A particle in a wavy disc with the harmonics 1 and 2

A hard wall follows (1.5ρ cos t, ρ sin t), with ρ = 1 + 0.4 cos t + 0.15 cos 2t. Bound the lowest eigenvalue λ of the continuum −∇² inside.

Bounds, including those on the sums u and v, are rounded outwards (lower ones down, upper ones up). Percentages come from the printed bounds.

The area is 1.636875π, so Faber–Krahn gives λ ≥ 3.533. In polar coordinates, these two sums solve −∇²ψ = k²ψ exactly, for k = 1.95 and 2.07:

u = J₀(1.95r) + 0.92 J₁(1.95r) cos θ + 1.3 J₂(1.95r) cos 2θ + 0.66 J₃(1.95r) cos 3θ
v = J₀(2.07r) + 1.1 J₁(2.07r) cos θ + 1.3 J₂(2.07r) cos 2θ + 0.67 J₃(2.07r) cos 3θ

Along the part of the wall that symmetry doesn't repeat, with each term rounded to three decimals and left out if that gives zero:

t | r, θ | u on the wall | v on the wall
0° | 2.325, 0.0° | −0.313 − 0.221 + 0.269 + 0.279 = 0.014 | −0.237 − 0.331 + 0.145 + 0.264 = −0.159
15° | 2.232, 10.1° | −0.352 − 0.170 + 0.323 + 0.246 = 0.047 | −0.291 − 0.283 + 0.217 + 0.240 = −0.117
30° | 1.979, 21.1° | −0.403 − 0.009 + 0.383 + 0.126 = 0.097 | −0.389 − 0.104 + 0.327 + 0.131 = −0.035
45° | 1.635, 33.7° | −0.317 + 0.203 + 0.242 − 0.043 = 0.085 | −0.362 + 0.170 + 0.236 − 0.048 = −0.004
60° | 1.289, 49.1° | −0.055 + 0.297 − 0.083 − 0.122 = 0.037 | −0.128 + 0.325 − 0.087 − 0.140 = −0.030
75° | 1.014, 68.1° | 0.237 + 0.198 − 0.326 − 0.075 = 0.034 | 0.168 + 0.233 − 0.351 − 0.089 = −0.039
90° | 0.850, 90.0° | 0.422 − 0.353 = 0.069 | 0.364 − 0.385 = −0.021
105° | 0.798, 111.9° | 0.480 − 0.194 − 0.231 + 0.040 = 0.095 | 0.426 − 0.236 − 0.253 + 0.048 = −0.015
120° | 0.831, 130.9° | 0.444 − 0.344 − 0.049 + 0.042 = 0.093 | 0.387 − 0.417 − 0.053 + 0.049 = −0.034
135° | 0.914, 146.3° | 0.350 − 0.445 + 0.151 + 0.012 = 0.068 | 0.286 − 0.532 + 0.164 + 0.014 = −0.068
150° | 1.014, 158.9° | 0.237 − 0.496 + 0.335 − 0.037 = 0.039 | 0.167 − 0.583 + 0.361 − 0.044 = −0.099
165° | 1.094, 169.9° | 0.147 − 0.511 + 0.466 − 0.086 = 0.016 | 0.074 − 0.591 + 0.497 − 0.100 = −0.120
180° | 1.125, 180.0° | 0.114 − 0.512 + 0.512 − 0.106 = 0.008 | 0.040 − 0.588 + 0.545 − 0.124 = −0.127

A fine grid with a bound on the second derivative proves u ≥ 0.0069 and v ≤ −0.0034 on the whole wall. As v(0) = 1, a nodal domain of v lies inside, so λ ≤ 2.07² = 4.2849. If u were negative somewhere inside, that nodal domain would have the level 1.95², and so by Faber–Krahn an area of at least 1.520π. For r ≤ 0.35, |Jₘ(x)| ≤ (x/2)ᵐ/m! gives u ≥ J₀(0.6825) − 0.395 > 0. The remaining area 1.514375π is too small. So u is positive, and by Barta λ ≥ 1.95² = 3.8025. Linear programs for the coefficients, which must leave a margin for the gaps in the grid, give:

highest order | lower | upper | gap/upper | time
0 | 1.06 | none found | – | 0.2 s
1 | 1.75 | none found | – | 0.2 s
2 | 3.48 | 4.67 | 25% | 0.3 s
4 | 4.082 | 4.119 | 0.90% | 0.4 s
7 | 4.0907 | 4.1007 | 0.24% | 0.7 s
11 | 4.0931 | 4.0984 | 0.13% | 1.1 s
17 | 4.0932 | 4.0982 | 0.12% | 1.5 s

The best lower bound, 4.0932, beats Faber–Krahn by 16%.